Lowest level of a quantum-well structure with 150 meV barriers

In this cross-section the outer rectangles reach to infinity. The inner columns are 4, 4 and 4 nm wide, and the inner rows, from the top, 6, 6 and 5 nm high.

  1    2    3    4    5
  6    7   [8]  [9]  10
[11] [12] [13] [14]  15
 16  [17] [18]  19   20
 21   22   23   24   25

Brackets mark the well material, with V = 0 and effective mass m = 0.067. Elsewhere V = 150 meV and m = 0.084. Bound the lowest level E of −∇·c∇ + V in the plane, where c = (38.1/m) meV·nm², and its binding energy below the continuum of the quantum wells. Where is the coarse lower bound's slack?

Bounds, including those on the binding energy, are rounded outwards (lower ones down, upper ones up). Gaps and binding energies come from the printed bounds.

In meV and nm, c = 568.7 in the well and 453.6 outside. Motion along any one column or row costs at least that line's one-dimensional lowest level ε.

line | well widths | ε ≥
column 1, 6, 11, 16, 21 | 6 nm | 50.7
column 2, 7, 12, 17, 22 | 11 nm | 23.5
column 3, 8, 13, 18, 23 | 17 nm | 12.2
column 4, 9, 14, 19, 24 | 12 nm | 20.8
column 5, 10, 15, 20, 25 | no well | 150
row 1, 2, 3, 4, 5 | no well | 150
row 6, 7, 8, 9, 10 | 8 nm | 36.1
row 11, 12, 13, 14, 15 | unbounded | 0
row 16, 17, 18, 19, 20 | 8 nm | 36.1
row 21, 22, 23, 24, 25 | no well | 150

The outermost lines put the continuum's edge between 50.7143 and 50.7144. With ε as the potential along the other axis, and the smaller c throughout, the adiabatic bound is E ≥ 31.6 by columns and 24.3 by rows. Hard walls around an 8×12 nm rectangle give E ≤ 568.7×13π²/576 ≤ 126.7, too high to show binding.

Hersch's method gives each shared border its own number p, and adds p∫ψ² over that border to the energy on one side and −p∫ψ² on the other, which changes nothing in total. Each rectangle then separates into intervals with these Robin coefficients at their ends (c∂ψ/∂n + pψ = 0), and E is at least the lowest rectangle's level. The table gives each interval's two coefficients and its ground state, with rounded constants and coordinates measured within the rectangle, and adds up the exact levels, each rounded down.

rectangle | x ends: ground state | y ends: ground state | level ≥
1 | (open, −112): exp(0.247x) | (−196, open): exp(−0.432y) | 150 − 27.7 − 84.7 = 37.6
2 | (112, −166): cosh(0.374x + 0.79) | (−148, open): exp(−0.326y) | 150 − 63.4 − 48.3 = 38.3
3 | (166, 10): cos(0.260x − 0.95) | (−254, open): exp(−0.560y) | 150 + 30.5 − 142.3 = 38.2
4 | (−10, 152): sin(0.222(4−x) + 0.58) | (−246, open): exp(−0.542y) | 150 + 22.3 − 133.5 = 38.8
5 | (−152, open): exp(−0.335x) | (−166, open): exp(−0.366y) | 150 − 51.0 − 60.8 = 38.2
6 | (open, −44): exp(0.0970x) | (−220, 196): cosh(0.485(6−y) + 1.4) | 150 − 4.3 − 106.8 = 38.9
7 | (44, −144): cosh(0.341x + 0.29) | (−164, 148): cosh(0.362(6−y) + 1.5) | 150 − 52.9 − 59.5 = 37.6
8 | (144, 28): cos(0.248x − 0.80) | (−62, 254): sin(0.0671(6−y) + 0.15) | 34.9 + 2.5 = 37.4
9 | (−28, 234): sin(0.216(4−x) + 0.48) | (−36, 246): sin(0.139(6−y) + 0.31) | 26.4 + 10.9 = 37.3
10 | (−234, open): exp(−0.516x) | (−22, 166): sin(0.145(6−y) + 0.38) | 150 − 120.8 + 9.5 = 38.7
11 | (open, −76): exp(0.134x) | (168, 220): cos(0.288y − 0.80) | −10.2 + 47.2 = 37.0
12 | (76, −22): cos(0.128x − 0.81) | (54, 164): cos(0.221y − 0.41) | 9.3 + 27.6 = 36.9
13 | (22, 60): cos(0.183x − 0.21) | (60, 62): cos(0.180y − 0.53) | 19.0 + 18.3 = 37.3
14 | (−60, 244): sin(0.157(4−x) + 0.35) | (146, 36): cos(0.202y − 0.91) | 14.0 + 23.1 = 37.1
15 | (−244, open): exp(−0.538x) | (152, 22): sin(0.208y + 0.55) | 150 − 131.3 + 19.5 = 38.2
16 | (open, −150): exp(0.331x) | (152, −168): cosh(0.371y + 1.5) | 150 − 49.7 − 62.6 = 37.7
17 | (150, 0): cos(0.219(4−x)) | (252, −54): sin(0.131y + 0.29) | 27.3 + 9.8 = 37.1
18 | (0, 172): cos(0.230x) | (250, −60): sin(0.114y + 0.25) | 30.1 + 7.4 = 37.5
19 | (−172, 166): cosh(0.380(4−x) + 2.0) | (156, −146): sinh(0.321y + 1.7) | 150 − 65.5 − 46.8 = 37.7
20 | (−166, open): exp(−0.366x) | (148, −152): cosh(0.335y + 2.1) | 150 − 60.8 − 51.1 = 38.1
21 | (open, −166): exp(0.366x) | (open, −152): exp(0.335y) | 150 − 60.8 − 51.0 = 38.2
22 | (166, 4): cos(0.251x − 0.97) | (open, −252): exp(0.556y) | 150 + 28.6 − 140.1 = 38.5
23 | (−4, 164): sin(0.238(4−x) + 0.58) | (open, −250): exp(0.551y) | 150 + 25.6 − 137.8 = 37.8
24 | (−164, 170): sinh(0.361(4−x) + 2.0) | (open, −156): exp(0.344y) | 150 − 59.1 − 53.7 = 37.2
25 | (−170, open): exp(−0.375x) | (open, −148): exp(0.326y) | 150 − 63.8 − 48.3 = 37.9

Hence E ≥ 36.9, set by rectangle 12. Subdividing tightens this. Each row below uses the optimal p on its grid for the lower bound, and Rayleigh–Ritz with piecewise biquadratic functions for the upper one. Those end in exponential tails.

parts per inner side | per open side | numbers p | lower | upper | gap/binding | time
1 | 1 | 40 | 37.31 | 38.85 | 12% | 6 ms
2 | 2 | 180 | 37.90 | 38.26 | 2.9% | 20 ms
4 | 4 | 760 | 38.095 | 38.177 | 0.65% | 50 ms
8 | 8 | 3120 | 38.150 | 38.172 | 0.18% | 0.2 s
16 | 17 | 13284 | 38.1656 | 38.1709 | 0.042% | 1.7 s

It binds by 12.5434 to 12.5488 meV (the table divides by the first), where the adiabatic bound allows 19.2 and the certificate 13.9.

With undivided rectangles, the best p makes all 25 levels equal, and their Lagrange multipliers act as probabilities. On the best trial state the 25 inequalities have a total slack of 38.1709 − 37.31 ≈ 0.86. The shares, uncertified, are:

rectangle | multiplier | trial probability | slack
13 | 22.3% | 23.0% | 17.1%
12 | 18.0% | 18.2% | 9.2%
11 | 11.4% | 10.5% | 6.8%
14 | 10.1% | 10.4% | 6.8%
8 | 8.2% | 8.2% | 8.5%
18 | 7.8% | 7.8% | 4.7%
17 | 8.1% | 7.5% | 2.9%
9 | 6.0% | 5.8% | 0.5%
7 | 1.9% | 2.2% | 15.0%
16 | 1.6% | 1.7% | 17.9%
19 | 1.2% | 1.4% | 7.0%
6 | 0.9% | 0.8% | 1.2%
15 | 0.7% | 0.7% | 0.2%
10 | 0.5% | 0.5% | 0.1%
the other eleven together | 1.3% | 1.3% | 2.1%